Klein–Gordon levels of a spinless particle in the soft-core Coulomb potential, from both sides

In the continuum in three dimensions (ħ = c = 1, unit mass), (E − V)²ψ = (1 − ∇²)ψ with V = −0.4/√(r² + 1). Bound the lowest positive E for ℓ = 0, ℓ = 1 and ℓ = 2. Errors are relative to the binding energy 1 − E.

Bounds are rounded outwards (lower ones down, upper ones up). Errors come from the printed numbers.

In each sector, and for any φ(r), completing a square gives 1 − ∇² ≥ M = 1 + φ′ + (2ℓ + 2)φ/r − φ². A solution needs (E − V)² ≥ M somewhere, and V ≤ 0, so E ≥ inf L with L = V + √M. From above, a trial energy E < 1 is at or above the level once ⟨(E − V)²⟩ ≥ 1 + ⟨p²⟩ in some state, so any reduced radial function u gives E ≤ ⟨V⟩ + √(1 + ⟨p²⟩ − ⟨V²⟩ + ⟨V⟩²). From a simple start, and with coefficients from convex optimization, each step adds the term that does best and can be rounded and proved in interval arithmetic, with near ties going to the shorter formula. A few of the others, picked by rank, are compared with it, using unrounded and uncertified optima. The tables give L at a few radii, the lower bound's error, and the time to round and prove it. Errors are measured from the middle of a validated node count's interval.

Take ℓ = 0. As V ≥ −0.4/r, N = ½ + √(0.25 − 0.16) ≈ 0.800000 gives E ≥ N/√(N² + 0.16) ≥ 0.8944 (66%).
1. With φ = 0.36, M = 0.72/r + 0.8704 and L ≥ 0.9272, tightest at r ≈ 3.0.
2. Adding r/√(4 + r²) removes 83% of the error. That gain would be 95% as large with e^(−r) and 35% with 1/(2 + r). With φ = 0.15 + 0.2r/√(4 + r²), M = 0.3/r + 0.9775 + 0.6/√(4 + r²) − 0.06r/√(4 + r²) − 0.04r²/(4 + r²) − 0.2r²/(4 + r²)^(3/2) and L ≥ 0.9347, tightest at r ≈ 6.3.
3. Adding r/√(1 + r²) removes 79% of the error. That gain would be 89% as large with e^(−2r) and 5.8% with 1/(5 + r). The constant drops out. With φ = 0.15r/√(4 + r²) + 0.1916r/√(1 + r²), M = 1 + 0.5748/√(1 + r²) + 0.45/√(4 + r²) − 0.03671056r²/(1 + r²) − 0.05748r²/√(4 + 5r² + r⁴) − 0.0225r²/(4 + r²) − 0.1916r²/(1 + r²)^(3/2) − 0.15r²/(4 + r²)^(3/2) and L ≥ 0.93595, tightest at r ≈ 1.0 and 4.2.
4. Adding r e^(−0.05r) removes 63% of the error. That gain would be 98% as large with r/(400 + r²) and under 1% with e^(−2r). With φ = 0.133r/√(4 + r²) + 0.202r/√(1 + r²) + 0.00175r e^(−0.05r), φ′ + 2φ/r = 0.266(6 + r²)/(4 + r²)^(3/2) + 0.202(3 + 2r²)/(1 + r²)^(3/2) + 0.0000875(60 − r)e^(−0.05r) and L ≥ 0.93616, tightest at r ≈ 1.4, 4.4 and 15.
A node count gives 0.93628514 < E < 0.93628515.
step | L(0.7) | L(2.1) | L(4) | L(7) | L(10) | error | time
1 | 1.0503 | 0.9295 | 0.9279 | 0.9300 | 0.9310 | 14% | 20 ms
2 | 0.9587 | 0.9356 | 0.9351 | 0.9347 | 0.9350 | 2.5% | 80 ms
3 | 0.93663 | 0.93650 | 0.93596 | 0.93641 | 0.93705 | 0.53% | 0.1 s
4 | 0.93824 | 0.93632 | 0.93618 | 0.93624 | 0.93624 | 0.20% | 0.2 s
u = r e^(−0.31r) has ⟨p²⟩ = 0.0961, ⟨V⟩ ≈ −0.108055 and ⟨V²⟩ ≈ 0.015744, so the root is about 1.045003 and E ≤ 0.93695 (1.0%). u = r e^(−0.344√(r² + 2.25)) has ⟨p²⟩ ≈ 0.09766479, ⟨V⟩ ≈ −0.10963148 and ⟨V²⟩ ≈ 0.01573348, so the root is about 1.04592082 and E ≤ 0.9362894 (0.0067%). The Schrödinger level, near 0.93906 with its rest mass, is too high by about 4.4%.

Take ℓ = 1. As V ≥ −0.4/r, N = ½ + √(2.25 − 0.16) ≈ 1.94568 gives E ≥ N/√(N² + 0.16) ≥ 0.97951 (2.7%).
1. With φ = 0.1999, M = 0.7996/r + 0.96003999 and L ≥ 0.97981, tightest at r ≈ 5.2 and ∞.
2. Adding r/(100 + r²) removes 70% of the error. That gain would be 96% as large with r e^(−0.1r). With φ = 0.198 + 0.052r/(100 + r²), M = 0.792/r + 0.960796 + 0.26/(100 + r²) − 0.020592r/(100 + r²) − 0.106704r²/(100 + r²)² and L ≥ 0.979979, tightest at r ≈ 5.3 and 16.
A node count gives 0.980050655 < E < 0.980050656.
step | L(3) | L(6.9) | L(12) | L(18) | L(30) | error | time
1 | 0.98102 | 0.97990 | 0.98003 | 0.98004 | 0.98000 | 1.2% | 30 ms
2 | 0.980999 | 0.980002 | 0.979990 | 0.979981 | 0.980023 | 0.36% | 80 ms
u = r² e^(−0.2r) has ⟨p²⟩ = 1/25 = 0.04, ⟨V⟩ ≈ −0.03952293 and ⟨V²⟩ ≈ 0.00202644, so the root is about 1.01957620 and E ≤ 0.9800533 (0.013%). u = r² e^(−0.201√(r² + 1.44)) has ⟨p²⟩ ≈ 0.039685723, ⟨V⟩ ≈ −0.039377833 and ⟨V²⟩ ≈ 0.002001142, so the root is about 1.019428857 and E ≤ 0.98005103 (0.0019%).

Take ℓ = 2. As V ≥ −0.4/r, N = ½ + √(6.25 − 0.16) ≈ 2.96779 gives E ≥ N/√(N² + 0.16) ≥ 0.991039 (0.37%).
1. With φ = 0.1347, M = 0.8082/r + 0.98185591 and L ≥ 0.99088, tightest at r ≈ 5.3 and ∞.
2. Adding 1/(10 + r) removes 99% of the error. That gain would be 99% as large with r/(20 + r). With φ = 0.13315 + 0.0381/(10 + r), M = 0.7989/r + 0.9822710775 + 0.2286/(r(10 + r)) − 0.01014603/(10 + r) − 0.03955161/(10 + r)² and L ≥ 0.9910708, tightest at r ≈ 10 and 27.
3. Adding e^(−0.5r) removes 46% of the error. That gain would be 86% as large with r e^(−0.05r). With φ = 0.13316 + 0.0374/(10 + r) − 0.008e^(−0.5r), M = 0.79896/r + 0.9822684144 + 0.2244/(r(10 + r)) − 0.009960368/(10 + r) − 0.048e^(−0.5r)/r + 0.00613056e^(−0.5r) − 0.03879876/(10 + r)² + 0.0005984e^(−0.5r)/(10 + r) − 0.000064e^(−r) and L ≥ 0.99107137, tightest at r ≈ 26.
A node count gives 0.991072032 < E < 0.991072033.
step | L(9) | L(16) | L(25) | L(36) | L(50) | error | time
1 | 0.99104 | 0.99110 | 0.99108 | 0.99104 | 0.99101 | 2.2% | 40 ms
2 | 0.9910718 | 0.9910719 | 0.9910710 | 0.9910716 | 0.9910738 | 0.014% | 0.1 s
3 | 0.99107206 | 0.99107202 | 0.99107139 | 0.99107199 | 0.99107398 | 0.0074% | 0.2 s
u = r³ e^(−0.13r) has ⟨p²⟩ = 0.0169, ⟨V⟩ ≈ −0.01730427 and ⟨V²⟩ ≈ 0.00035855, so the root is about 1.00838529 and E ≤ 0.9910811 (0.10%). u = r^2.96 e^(−0.132r) has ⟨p²⟩ ≈ 0.017898748, ⟨V⟩ ≈ −0.017805886 and ⟨V²⟩ ≈ 0.000380593, so the root is about 1.008878191 and E ≤ 0.99107231 (0.0031%).

Without the node counts, the best bounds above put the steps from one of these levels to the next between 0.04368 and 0.04390, and between 0.011020 and 0.011094.